Proving Temple's hypothesis for ¹Σ⁺, ³Σ⁺ and ³Π in BeH₂⁴⁺ (line with spacings R and 2R, R = 1.25 bohr)

Two electrons move in the continuum around fixed nuclei: H(1), H(2) and Be lie on a line in that order, with spacings R and 2R, where R = 1.25. In atomic units Ĥ = h₁ + h₂ + 1/r₁₂, with h = −∇²/2 − 1/r_H(1) − 1/r_H(2) − 4/r_Be. Energies omit the nuclear repulsion, 1/1.25 + 4/2.5 + 4/3.75 ≈ 3.467. The point group is C∞v, of whose rotations about the z axis only multiples of 45° are used to sort the states. In each of the sectors ¹Σ⁺ (totally symmetric), ³Σ⁺ and ³Π (transforming like x), the levels are E₀ ≤ E₁ ≤ …, with each multiplet counted once. How much repulsion must a bound on E₁ keep for Temple's inequality to bound E₀?

Bounds are rounded outwards (lower ones and ρ down, upper ones up). Gaps and widths come from the printed numbers, and the gaps are rounded up.

For a normalized ψ of K symmetrized correlated Gaussians, λ = ⟨Ĥ⟩ is an upper bound and r = (Ĥ − λ)ψ is the residual. If λ < ρ ≤ E₁, then (Ĥ − E₀)(Ĥ − ρ) ≥ 0, which gives Temple's E₀ ≥ λ − ‖r‖²/(ρ − λ). Even with half its kinetic energy, h is certified to stay above −18.5. So with T the electrons' kinetic energy and any s > 0, Ĥ + c ≥ (T + s)/2 for c = 37 + s/2. Dividing the product by Ĥ + c discounts the residual's short wavelengths, and gives the weighted bound E₀ ≥ λ − μ(ρ + c)/(ρ − λ) for a certified μ ≥ 2⟨r|(T + s)⁻¹|r⟩. Both norms are rounded up far enough to cover the rounding of λ.

The states of h below −1.15 are counted by the eigenvalues above 1 of its Birman–Schwinger kernel. Expanding that in 1518 Sturmians, with a bound on the rest, shows that eigenvalue number 19 is at most 0.951, so there are only 18: 8×σ + 4×π + δ. Gaussian orbitals |i⟩ approximate those, and 3×π + 7×σ + δ more, marked °, allow for correlation. Bounds on their residuals prove h ≥ Σ eᵢ|i⟩⟨i| − 1.15(1 − P), where P projects on all 33. These are the main ones used below, with their radius about the centre of charge, their mean inverse distance from each kind of centre (which shows where they sit) and their e:

orbital | √⟨r²⟩ | ⟨1/r_H(1)⟩ | ⟨1/r_H(2)⟩ | ⟨1/r_Be⟩ | e
1σ | 1.12 | 0.27 | 0.40 | 4.00 | −8.669
2σ | 1.41 | 0.49 | 0.87 | 0.76 | −3.006
1π | 1.64 | 0.27 | 0.39 | 1.00 | −2.649
3σ | 2.15 | 0.22 | 0.31 | 1.03 | −2.528
4σ | 2.1 | 0.86 | 0.97 | 0.61 | −2.474
2π | 2.3 | 0.42 | 0.56 | 0.46 | −1.709
5σ | 2.7 | 0.82 | 0.72 | 0.44 | −1.656
6σ | 2.8 | 0.39 | 0.41 | 0.47 | −1.481
3π | 3.3 | 0.21 | 0.28 | 0.47 | −1.351
4π | 3.2 | 0.44 | 0.42 | 0.38 | −1.212
5π° | 2.7 | 0.24 | 0.32 | 0.77 | −0.674
9σ° | 2.6 | 0.46 | 0.45 | 0.74 | −0.632
6π° | 1.9 | 0.27 | 0.40 | 1.16 | −0.133

Without repulsion a configuration has its bare energy, the sum of its e. A state with an electron outside P is only known to lie above −8.669 − 1.15 = −9.819, a ceiling on every bound from these orbitals. Bazley's projection restores part of the repulsion: by Cauchy–Schwarz, 1/r₁₂ is at least the operator that is (Q r₁₂ Q)⁻¹ on a set Q of configurations and 0 elsewhere, so that replacement lowers every level. A bound is set either by an eigenvalue of the matrix inside Q or by something left outside. Q starts from the lowest two configurations. Each later step adds the lowest one outside if that holds the bound down, and otherwise the one that gains most at that step. The first few give a certificate: with their bare energies D on a diagonal and a rounded matrix M ≥ Q r₁₂ Q, completing squares in D + M⁻¹ − x leaves as many negative ones as there are eigenvalues below x. That is done with the exact M⁻¹ and shown rounded, without terms under 0.0005, and rounding M and x can leave it a little below the table's row for the same configurations. The conclusions use each table's last row, and not these short certificates. Each table also shows how far below λ the two bounds on E₀ fall with that ρ, rounded up.

¹Σ⁺ has 15·16/2 (σ⊗σ) + 7·8/2 (π⊗π) + 2·3/2 (δ⊗δ) = 151 configurations. With K = 128 (12 s), λ = −14.99038138, ‖r‖² = 1.17, s = 10, c = 42 and μ = 8.72×10⁻⁷.

added to Q | its bare energy | ρ set by | ρ | ρ − λ | Temple gap | weighted gap
nothing |  | 1σ 2σ | −11.675 | 3.31538138 | 0.353 | 0.00000798
(1σ)² | −8.669 − 8.669 = −17.338 | 1σ 2σ | −11.675 | 3.31538138 | 0.353 | 0.00000798
1σ 2σ | −8.669 − 3.006 = −11.675 | 1σ 3σ | −11.197 | 3.79338138 | 0.309 | 0.00000709
1σ 3σ | −8.669 − 2.528 = −11.197 | 1σ 4σ | −11.143 | 3.84738138 | 0.305 | 0.00000700
1σ 4σ | −8.669 − 2.474 = −11.143 | Q's matrix | −11.128 | 3.86238138 | 0.303 | 0.00000697
1σ 6σ | −8.669 − 1.481 = −10.150 | Q's matrix | −11.124 | 3.86638138 | 0.303 | 0.00000697
1σ 9σ° | −8.669 − 0.632 = −9.301 | Q's matrix | −11.119 | 3.87138138 | 0.303 | 0.00000696
all 151 |  | Q's matrix | −11.104 | 3.88638138 | 0.302 | 0.00000694

Dropping the repulsion already gives ρ > λ. For the first three, with x = −11.126:

rows of M | rows of M⁻¹, to four decimals | diagonal of D + M⁻¹ − x
0.548  −0.084  −0.122 | 1.8716  0.0764  0.1576 | −4.3404
−0.084  1.837  0.107 | 0.0764  0.5499  −0.0354 | 0.0009
−0.122  0.107  1.397 | 0.1576  −0.0354  0.7323 | 0.6613

The quadratic form is about −4.340(v₁ − 0.018v₂ − 0.036v₃)² + 0.667(v₃ − 0.049v₂)² + 0.0007v₂². Outside Q nothing is below 1σ 4σ at −11.143, so E₁ ≥ −11.143.

³Σ⁺ has 15·14/2 (σ⊗σ) + 7·6/2 (π⊗π) + 2·1/2 (δ⊗δ) = 127 configurations. With K = 256 (40 s), λ = −11.117237, ‖r‖² = 1.11, s = 10, c = 42 and μ = 5.32×10⁻⁶.

added to Q | its bare energy | ρ set by | ρ | ρ − λ | Temple gap | weighted gap
nothing |  | 1σ 3σ | −11.197 | −0.079763 | no bound | no bound
1σ 2σ | −8.669 − 3.006 = −11.675 | 1σ 4σ | −11.143 | −0.025763 | no bound | no bound
1σ 3σ | −8.669 − 2.528 = −11.197 | Q's matrix | −11.140 | −0.022763 | no bound | no bound
1σ 4σ | −8.669 − 2.474 = −11.143 | Q's matrix | −10.660 | 0.457237 | 2.43 | 0.000365
1σ 5σ | −8.669 − 1.656 = −10.325 | Q's matrix | −10.646 | 0.471237 | 2.36 | 0.000354
1σ 6σ | −8.669 − 1.481 = −10.150 | Q's matrix | −10.636 | 0.481237 | 2.31 | 0.000347
1σ 9σ° | −8.669 − 0.632 = −9.301 | Q's matrix | −10.625 | 0.492237 | 2.26 | 0.000340
all 127 |  | Q's matrix | −10.598 | 0.519237 | 2.14 | 0.000322

In this order it takes three configurations to lift ρ above λ. For the first three, with x = −10.661:

rows of M | rows of M⁻¹, to four decimals | diagonal of D + M⁻¹ − x
1.866  −0.090  −0.702 | 0.5992  0.0429  0.1628 | −0.4148
−0.090  1.440  −0.048 | 0.0429  0.6979  0.0245 | 0.1619
−0.702  −0.048  2.597 | 0.1628  0.0245  0.4295 | −0.0525

The quadratic form is about −0.415(v₁ − 0.103v₂ − 0.392v₃)² + 0.166(v₂ + 0.248v₃)² + 0.0011v₃². Outside Q nothing is below 1σ 5σ at −10.325, so E₁ ≥ −10.661, against the table's −10.660.

³Π has 15·7 (σ⊗π) + 7·2 (π⊗δ) = 119 configurations. With K = 256 (69 s), λ = −10.488701, ‖r‖² = 1.20, s = 10, c = 42 and μ = 6.79×10⁻⁶. This ψ also reaches ³Φ, which Bazley's bound puts above −9.819.

added to Q | its bare energy | ρ set by | ρ | ρ − λ | Temple gap | weighted gap
nothing |  | 1σ 2π | −10.378 | 0.110701 | 10.9 | 0.001940
1σ 1π | −8.669 − 2.649 = −11.318 | 1σ 2π | −10.378 | 0.110701 | 10.9 | 0.001940
1σ 2π | −8.669 − 1.709 = −10.378 | 1σ 3π | −10.020 | 0.468701 | 2.57 | 0.000464
1σ 3π | −8.669 − 1.351 = −10.020 | Q's matrix | −9.992 | 0.496701 | 2.42 | 0.000438
1σ 5π° | −8.669 − 0.674 = −9.343 | Q's matrix | −9.985 | 0.503701 | 2.39 | 0.000432
1σ 4π | −8.669 − 1.212 = −9.881 | Q's matrix | −9.978 | 0.510701 | 2.35 | 0.000426
1σ 6π° | −8.669 − 0.133 = −8.802 | Q's matrix | −9.974 | 0.514701 | 2.34 | 0.000423
all 119 |  | Q's matrix | −9.966 | 0.522701 | 2.30 | 0.000417

Dropping the repulsion already gives ρ > λ. For the first three, with x = −9.992:

rows of M | rows of M⁻¹, to four decimals | diagonal of D + M⁻¹ − x
1.341  −0.269  −0.325 | 0.7807  0.0709  0.0857 | −0.5453
−0.269  2.709  0.208 | 0.0709  0.3777  −0.0199 | −0.0083
−0.325  0.208  2.787 | 0.0857  −0.0199  0.3703 | 0.3423

The quadratic form is about −0.545(v₁ − 0.130v₂ − 0.157v₃)² + 0.356(v₃ − 0.025v₂)² + 0.0007v₂². Outside Q nothing is below 1σ 4π at −9.881, so E₁ ≥ −9.992.

Below, E₀ is enclosed by λ and the smallest gap. Separate Ritz calculations bound E₁ from above. The width of E₀'s enclosure is given relative to the ionization energy (the ion's ground energy, from a separate trial function, less this level's upper bound: −8.667 + 14.990 = 6.323 for ¹Σ⁺, −8.667 + 11.117 = 2.450 for ³Σ⁺, −8.667 + 10.488 = 1.821 for ³Π).

sector | leading configurations of E₀ → E₁ (uncertified) | E₀ | width | E₁ | E₁ − E₀
¹Σ⁺ | (1σ)² (98%) → 1σ 2σ (77%) | [−14.99038832, −14.99038138] | 0.00011% | [−11.104, −11.096] | [3.886, 3.895]
³Σ⁺ | 1σ 2σ (83%) → 1σ 4σ (74%) | [−11.117559, −11.117237] | 0.013% | [−10.598, −10.590] | [0.519, 0.528]
³Π | 1σ 1π (93%) → 1σ 2π (89%) | [−10.489118, −10.488701] | 0.023% | [−9.966, −9.948] | [0.522, 0.542]

The second Ritz value of ψ's Gaussians, −10.912 in ¹Σ⁺, is above E₁ and would be a false ρ. The lowest triplet is ³Σ⁺, as the same methods give ³Π ≥ −10.489118 and at least −9.819 in every other sector.